Moment hierarchy for a Kitaev-type model in a field on the honeycomb lattice, h = 0.6

Spins 1/2 with Pauli matrices σ = (X, Y, Z) sit on the infinite honeycomb lattice. Its 2D cell has six sites (A1 to A6), and A4(0,−1) is A4 shifted by (0,−1) cells. Each cell's nine bonds are equivalent, with K = 1: x-bonds A1–A2, A3–A4, A5–A6; y-bonds A1–A4(0,−1), A2–A5(1,−1), A3–A6(1,0); z-bonds A1–A6, A2–A3, A4–A5.
H = Σ K σᵞᵢσᵞⱼ − h Σ (Xᵢ + Yᵢ + Zᵢ) counts each bond once, with h = 0.6. Here γ is the bond's own axis. Bound the ground-state energy per site, e.

Bounds and proved ranges are rounded outwards (lower ends down, upper ends up). Gaps and percentages come from the printed numbers.

Let k be the mean of ⟨σᵞσᵞ⟩ over the bonds and m that of ⟨X + Y + Z⟩ over the sites. Then e = 1.5 k − 0.6 m. A symmetry that permutes the bonds' axes permutes X, Y and Z with them, by a rotation that includes time reversal if the permutation is odd. Squares give a first bound. Products are symmetrized, so that anticommuting strings cancel, and a string outside H is bounded by ±1.
Call A1 site 0 and A2, A4(0,−1), A6 sites 1 to 3, with T₁ = X₀X₁+Y₀Y₂+Z₀Z₃ and T₂ = X₀+Y₀+Z₀. For V = 1.89 + T₁ − 0.78 T₂,
  0 ≤ V² = 3.5721 + 3.78 T₁ − 2.9484 T₂ + T₁² − 1.56 T₁T₂ + 0.6084 T₂².
On average T₁ = 3k, T₂ = m, T₁² = 3, T₁T₂ = m and T₂² = 3, so 11.34 k − 4.5084 m ≥ −8.3973.
Multiplying by 0.1323 gives e ≥ −1.11097 + R, with the remainder R = −0.00029 k − 0.00354 m (rounded away from zero). Since k ≤ 1 and m ≤ 3, R ≥ −0.01091. So e ≥ −1.1219.

Any state bounds e from above. These repeat a unit along the given cell vectors, perhaps with commuting or disjoint gates on top, so that interval arithmetic can evaluate them on the infinite lattice.
optimized unit | repeated by | e ≤
six unentangled spins | (1,0) (0,1) | −0.77 + 10⁻⁶
six spins with 9 commuting gates exp(−iθSᶻSᶻ), one a bond, in local axes | (1,0) (0,1) | −0.9036
two 12-site clusters | (2,−4) (1,0) | −0.9265
two 12-site clusters joined by six 4-site gates | (2,−4) (1,0) | −0.9446

The matrix ⟨P†Q⟩ over any list of operators is positive semidefinite in every state. A ground state averaged over symmetries keeps its energy, so entries can be equated under translations and 36 point operations. Optimizing over the remaining entries, or moments, is a semidefinite program, whose dual certificate is verified in interval arithmetic. The list is centred on A1, with 1 included, and reach is the sum of an operator's sites' distances from the centre, in bonds. For example, with A1, A2, A4(0,−1), A6 as sites 0 to 3, the matrix's real part includes
P \ Q | X₀ | X₁ | iY₀ | iY₀Z₃ | iZ₀Y₂
X₀ | 1 | k | −(1/3)m | −k | k
X₁ | k | 1 | 0 | 0 | 0
iY₀ | −(1/3)m | 0 | 1 | (1/3)m | 0
iY₀Z₃ | −k | 0 | (1/3)m | 1 | 0
iZ₀Y₂ | k | 0 | 0 | 0 | 1

rung | operators added (how many) | moments | e ≥ | relative gap to −0.9446 | uncertified k, m | seconds
1 | X, Y, Z to reach 1 (12); H's own bond strings to reach 1 (3) | 15 | −1.1117 | 18% | −0.43, 0.77 | <0.1
2 | X, Y, Z to reach 2 (30) | 42 | −1.1087 | 17% | −0.45, 0.73 | <0.1
3 | other Pauli strings on bonds to reach 1 (24) | 101 | −1.0590 | 12% | −0.43, 0.68 | 0.2
4 | products of spins two steps apart to reach 2 (81) | 370 | −1.0447 | 11% | −0.46, 0.60 | 1
5 | H's own bond strings to reach 7 (36); three-spin products to reach 2 (81) | 1080 | −1.0199 | 8.0% | −0.42, 0.66 | 5
Three-spin products live on connected triples.

Starting from rung 4's −1.0447, each group of operators is either dropped or extended by one shell, and the extensions' gains were used to choose rung 5:
operators | e ≥ if dropped | next reach (how many) | moments | e ≥ if extended
X, Y, Z | −1.0575 | 3 (57) | 619 | −1.0445
H's own bond strings | −1.0503 | 3 (9) | 426 | −1.0359
other Pauli strings on bonds | −1.0900 | 3 (72) | 881 | −1.0259
products of spins two steps apart | −1.0590 | not run | – | –
three-spin products | absent | 2 (81) | 370 | −1.0298
Dropping other Pauli strings on bonds costs most, 0.0453 or 45% of that rung's gap. Of the extensions that were run, that of other Pauli strings on bonds gains most, 0.0188 or 19% of that rung's gap.

Rung 5 raises the −1.1219 worked out above to −1.0199, with a separate certificate that isn't printed. So −1.0199 ≤ e ≤ −0.9446, which is 0.1746 to 0.2499 below the unentangled state's −0.77. Diagonalizing 12 sites with periods (1,0) (1,−2) gives an uncertified −0.9912. Minimizing and maximizing a mean under rung 4 and e ≤ −0.9446 bounds it too.
symmetry-averaged mean | rung 5, uncertified | best trial state | proved range
k | −0.417 | −0.342 | −0.570 to −0.168
m | 0.657 | 0.720 | 0.151 to 1.153

At other values of h, rung 4 and a state with commuting gates, its repeating unit and angles chosen afresh for each row, give these bounds, beside the rung's uncertified means:
h | e ≥ | e ≤ | relative gap | k | m
0 | −0.8661 | −0.7204 | 20% | −0.58 | 0.00
0.2 | −0.8850 | −0.7379 | 20% | −0.56 | 0.19
0.4 | −0.9450 | −0.7935 | 19% | −0.52 | 0.40
0.8 | −1.1922 | −1.0918 | 9.2% | −0.32 | 0.89
1 | −1.4118 | −1.3672 | 3.3% | −0.07 | 1.31
1.4 | −2.0222 | −2.0141 | 0.40% | 0.17 | 1.63